Sobolev-type inequalities for an octic potential in three dimensions

(a) A particle in three dimensions has H = −∇² + V with V = 9r⁸ + r⁶/2 + 2r⁴ (ħ²/2m = 1). E₀ is its lowest energy with angular momentum ℓ = 2. Bound E₀ from below by integrals over the classically allowed region.
(b) As in (a), with V = 9r⁸ + 4r⁶ + 2r⁴.

Bounds are rounded outwards (lower ones down, upper ones up), and integrals are rounded up. Gaps and percentages come from the rounded numbers as printed.

(a) Writing ψ = r²Yf(r), with Y a spherical harmonic, makes f a radial function in 7 dimensions, with ∇²f = f″ + 6f′/r and weight r⁶.

On the line, a well −v binds with energy at most κ², where κ^(2p − 1) = Cₚ∫vᵖ, C₁ = 1/2, C₂ = 3/16 and C₃ = 5/36 (Keller's sharp form of Sobolev's inequality). In the variable ln r, H ≥ μ says that the well r²(μ − V) binds with κ ≤ 5/2. V increases, so for μ = V(R) it is enough that Cₚ∫r^(2p − 1)(μ − V)ᵖ dr over (0, R) is at most (5/2)^(2p − 1).

With r = Rs, μ − V = a(1 − s⁸) + b(1 − s⁶) + k(1 − s⁴), where a = 9R⁸, b = R⁶/2 and k = 2R⁴. Let Iₚ = ∫r^(2p − 1)(μ − V)ᵖ over (0, R).

I₁ = R²(2a/5 + 3b/8 + k/3) = 18R¹⁰/5 + 3R⁸/16 + 2R⁶/3. At R = 1, with each term rounded up, that is at most 3.6 + 0.188 + 0.667 = 4.455, within the allowed 5, so E₀ ≥ 9 + 1/2 + 2 = 23/2 = 11.5.

I₂ = R⁴(2a²/15 + 11ab/45 + 5ak/24 + 9b²/80 + 27bk/140 + k²/12) = 54R²⁰/5 + 11R¹⁸/10 + 1209R¹⁶/320 + 27R¹⁴/140 + R¹²/3. At R = 1.09, with each term rounded up, that is at most 60.53 + 5.19 + 15.01 + 0.65 + 0.94 = 82.32, within the allowed 250/3, so E₀ ≥ 9·1.09⁸ + (1/2)·1.09⁶ + 2·1.09⁴ > 21.5.

I₃ = R⁶(64a³/1155 + 58a²b/385 + 1888a²k/15015 + 187ab²/1365 + 193abk/840 + 16ak²/165 + b³/24 + 139b²k/1320 + 5bk²/56 + 8k³/315) = 15552R³⁰/385 + 2349R²⁸/385 + 413979R²⁶/20020 + 13931R²⁴/6720 + 1871R²²/528 + 5R²⁰/28 + 64R¹⁸/315. At R = 1.08, with each term rounded up, that is at most 406.5 + 52.7 + 153 + 13.2 + 19.3 + 0.9 + 0.9 = 646.5, within the allowed 5625/8, so E₀ ≥ 9·1.08⁸ + (1/2)·1.08⁶ + 2·1.08⁴ > 20.1.

Upper bound. The mean energy of any trial state is at least E₀. The state f = e^(−ar²/2) has ⟨rⁿ⁺²⟩/⟨rⁿ⟩ = (n + 7)/(2a), and kinetic energy 7a/2. So ⟨H⟩ = 7a/2 + 81081/(16a⁴) + 693/(16a³) + 63/(2a²), which has a minimum near a = 5.81, and a = 6 gives E₀ ≤ 21 + 1001/256 + 77/384 + 7/8 = 19957/768 < 26.0.

A more flexible state does better. Take f = (1 + 5r²)φ with φ = e^(−15r²/4), so that f′/φ = 5r/2 − 75r³/2. Averaging over the normalized φ², ⟨rⁿ⁺²⟩/⟨rⁿ⟩ = (n + 7)/15, so ⟨r²⟩ = 7/15, ⟨r⁴⟩ = 7/25, ⟨r⁶⟩ = 77/375, ⟨r⁸⟩ = 1001/5625, ⟨r¹⁰⟩ = 1001/5625 and ⟨r¹²⟩ = 17017/84375. Then
  norm = ⟨25r⁴ + 10r² + 1⟩ = 7 + 14/3 + 1 = 38/3
  kinetic = ⟨5625r⁶/4 − 375r⁴/2 + 25r²/4⟩ = 1155/4 − 105/2 + 35/12 = 1435/6
  potential = ⟨225r¹² + 205r¹⁰/2 + 64r⁸ + 41r⁶/2 + 2r⁴⟩ = 17017/375 + 41041/2250 + 64064/5625 + 3157/750 + 14/25 = 49861/625
and E₀ ≤ (1435/6 + 49861/625)/(38/3) < 25.2.

So 21.5 ≤ E₀ ≤ 25.2, a gap of 15% of the height above the bottom of the well. Numerically (uncertified) E₀ ≈ 24.83. On the same scale the lower bounds 11.5, 21.5 and 20.1 miss it by 54%, 13% and 19%, and the upper bounds 26.0 and 25.2 by 4.7% and 1.5%.

(b) With r = Rs, μ − V = a(1 − s⁸) + b(1 − s⁶) + k(1 − s⁴), where a = 9R⁸, b = 4R⁶ and k = 2R⁴.

I₁ = R²(2a/5 + 3b/8 + k/3) = 18R¹⁰/5 + 3R⁸/2 + 2R⁶/3. At R = 0.98, with each term rounded up, that is at most 2.942 + 1.277 + 0.591 = 4.81, within the allowed 5, so E₀ ≥ 9·0.98⁸ + 4·0.98⁶ + 2·0.98⁴ > 13.0.

I₂ = R⁴(2a²/15 + 11ab/45 + 5ak/24 + 9b²/80 + 27bk/140 + k²/12) = 54R²⁰/5 + 44R¹⁸/5 + 111R¹⁶/20 + 54R¹⁴/35 + R¹²/3. At R = 1.063, with each term rounded up, that is at most 36.66 + 26.43 + 14.76 + 3.63 + 0.7 = 82.18, within the allowed 250/3, so E₀ ≥ 9·1.063⁸ + 4·1.063⁶ + 2·1.063⁴ > 22.9.

I₃ = R⁶(64a³/1155 + 58a²b/385 + 1888a²k/15015 + 187ab²/1365 + 193abk/840 + 16ak²/165 + b³/24 + 139b²k/1320 + 5bk²/56 + 8k³/315) = 15552R³⁰/385 + 18792R²⁸/385 + 200688R²⁶/5005 + 2017R²⁴/105 + 1132R²²/165 + 10R²⁰/7 + 64R¹⁸/315. At R = 1.055, with each term rounded up, that is at most 201.4 + 218.6 + 161.4 + 69.5 + 22.3 + 4.2 + 0.6 = 678, within the allowed 5625/8, so E₀ ≥ 9·1.055⁸ + 4·1.055⁶ + 2·1.055⁴ > 21.8.

Upper bound. The state f = e^(−ar²/2) has ⟨rⁿ⁺²⟩/⟨rⁿ⟩ = (n + 7)/(2a), and kinetic energy 7a/2. So ⟨H⟩ = 7a/2 + 81081/(16a⁴) + 693/(2a³) + 63/(2a²), which has a minimum near a = 6.07, and a = 6 gives E₀ ≤ 21 + 1001/256 + 77/48 + 7/8 = 21035/768 < 27.4.

So 22.9 ≤ E₀ ≤ 27.4, a gap of 17% of the height above the bottom of the well. Numerically (uncertified) E₀ ≈ 26.33. On the same scale the lower bounds 13.0, 22.9 and 21.8 miss it by 51%, 13% and 17%, and the upper by 4.1%.